An electron and a repulsive charge in a disc with a magnetic field and a Robin wall: local-energy bounds

In effective atomic units, H = ½(−i∇ + A)² + 1/r acts in the 2D continuum region r < 3, with ∂ψ/∂r = −ψ at r = 3. The vector potential A_φ = 0.25r describes a uniform field B = 0.5. States go as e^(imφ). Bound E, the second level with m = 0, from both sides. Levels are counted within that sector.

Bounds, including intermediate ones, are rounded outwards (lower ones down, upper ones up). Gaps and shortfalls come from the printed numbers.

Here ½(m/r + A_φ)² = 0.03125r². Since 1/r + 0.03125r² ≥ 0.594, and the second level without it is at least 1.106, E ≥ 1.700.

Put r = 3x and write the radial function as f(x). On 0 < x < 1,
  Hf = [−16x f″ − 16f′ + (96 + 81x³)f]/(288x).
The boundary condition is f′(1) = −3f(1). Any such f with one simple node and a bounded local energy e = Hf/f is the second eigenfunction of H − e, with eigenvalue 0, so E lies between the extremes of e. The node is put at x = 2/3. For e to stay finite, f needs f′(0) = 6f(0) (the cusp) and f″(2/3) = −(3/2)f′(2/3).

The simplest choice is f = 92 + 552x − 1647x² + 864x³ + 81x⁴ = (2 − 3x)(46 + 345x − 306x² − 27x³). Then e = (8800 − 2496x + 126x² + 3105x³ − 2754x⁴ − 243x⁵)/(1472 + 11040x − 9792x² − 864x³), which is least near x = 0.56 and greatest at x = 0, so 1.73 ≤ E ≤ 275/46.

Degree 5 allows:
  f = (2 − 3x)(4 + 30x + 36x² − 108x³ + 45x⁴) = 8 + 48x − 18x² − 324x³ + 414x⁴ − 135x⁵,
  f′ = 48 − 36x − 972x² + 1656x³ − 675x⁴,
  f″ = −36 − 1944x + 4968x² − 2700x³,
  288x·Hf = 5760x + 44928x² − 136440x³ + 97632x⁴ − 14418x⁵ − 26244x⁶ + 33534x⁷ − 10935x⁸,
  e = (320 + 2976x − 3116x² + 750x³ + 324x⁴ − 972x⁵ + 405x⁶)/(128 + 960x + 1152x² − 3456x³ + 1440x⁴).
Expand both polynomials in x^j(1 − x)^(6 − j):
j | numerator | denominator | ratio
0 | 320 | 128 | 2.50
1 | 4896 | 1728 | 2.83
2 | 16564 | 7872 | 2.10
3 | 24446 | 13312 | 1.84
4 | 18438 | 9504 | 1.94
5 | 6262 | 2688 | 2.33
6 | 687 | 224 | 3.07
The denominators are positive, so f has no other zero and e is a weighted mean of the ratios. Rows 3 and 6, rounded outwards, prove 1.83 ≤ E ≤ 3.07.

The next level in the sector is Δ ≈ 2.21 higher. Polynomials that share a numerical solution's node, near x = 0.6403, are fitted to flatten e about its energy. Checked exactly, they give:
degree | lower | upper | gap/Δ | seconds
6 | 2.11 | 2.51 | 0.18 | 0.009
8 | 2.281 | 2.300 | 0.0086 | 0.02
10 | 2.29026 | 2.29102 | 3.4e-4 | 0.03
12 | 2.290624 | 2.290646 | 1.0e-5 | 0.04
15 | 2.2906349521 | 2.2906349612 | 4.1e-9 | 0.08

At E ≈ 2.291 the eigenfunction's series begins 1 + 6x − 1.31x² − 28.4x³ − 6.95x⁴ + 46.3x⁵, and f/8 begins 1 + 6x − 2.25x² − 40.5x³ + 51.8x⁴ − 16.9x⁵. The printed f of degree 5 has ⟨r⟩ ≈ 1.526, against 1.623 for the eigenfunction (both uncertified). Its bounds are 0.56 Δ apart, while its mean energy is only 0.0035 Δ below E (from unrounded values). With the node held at 2/3, the fit of degree 15 gives only 2.11 ≤ E ≤ 2.61, a gap of 0.23 Δ. The comparison bound falls short of the best upper bound by 0.27 Δ (potential's minimum).

Local-energy bounds on the same level as the outer wall moves:
outer wall's r | lower | upper
2.1 | 3.7722 | 3.7723
2.7 | 2.6377 | 2.6378
3 | 2.2906 | 2.2907
3.9 | 1.6748 | 1.6749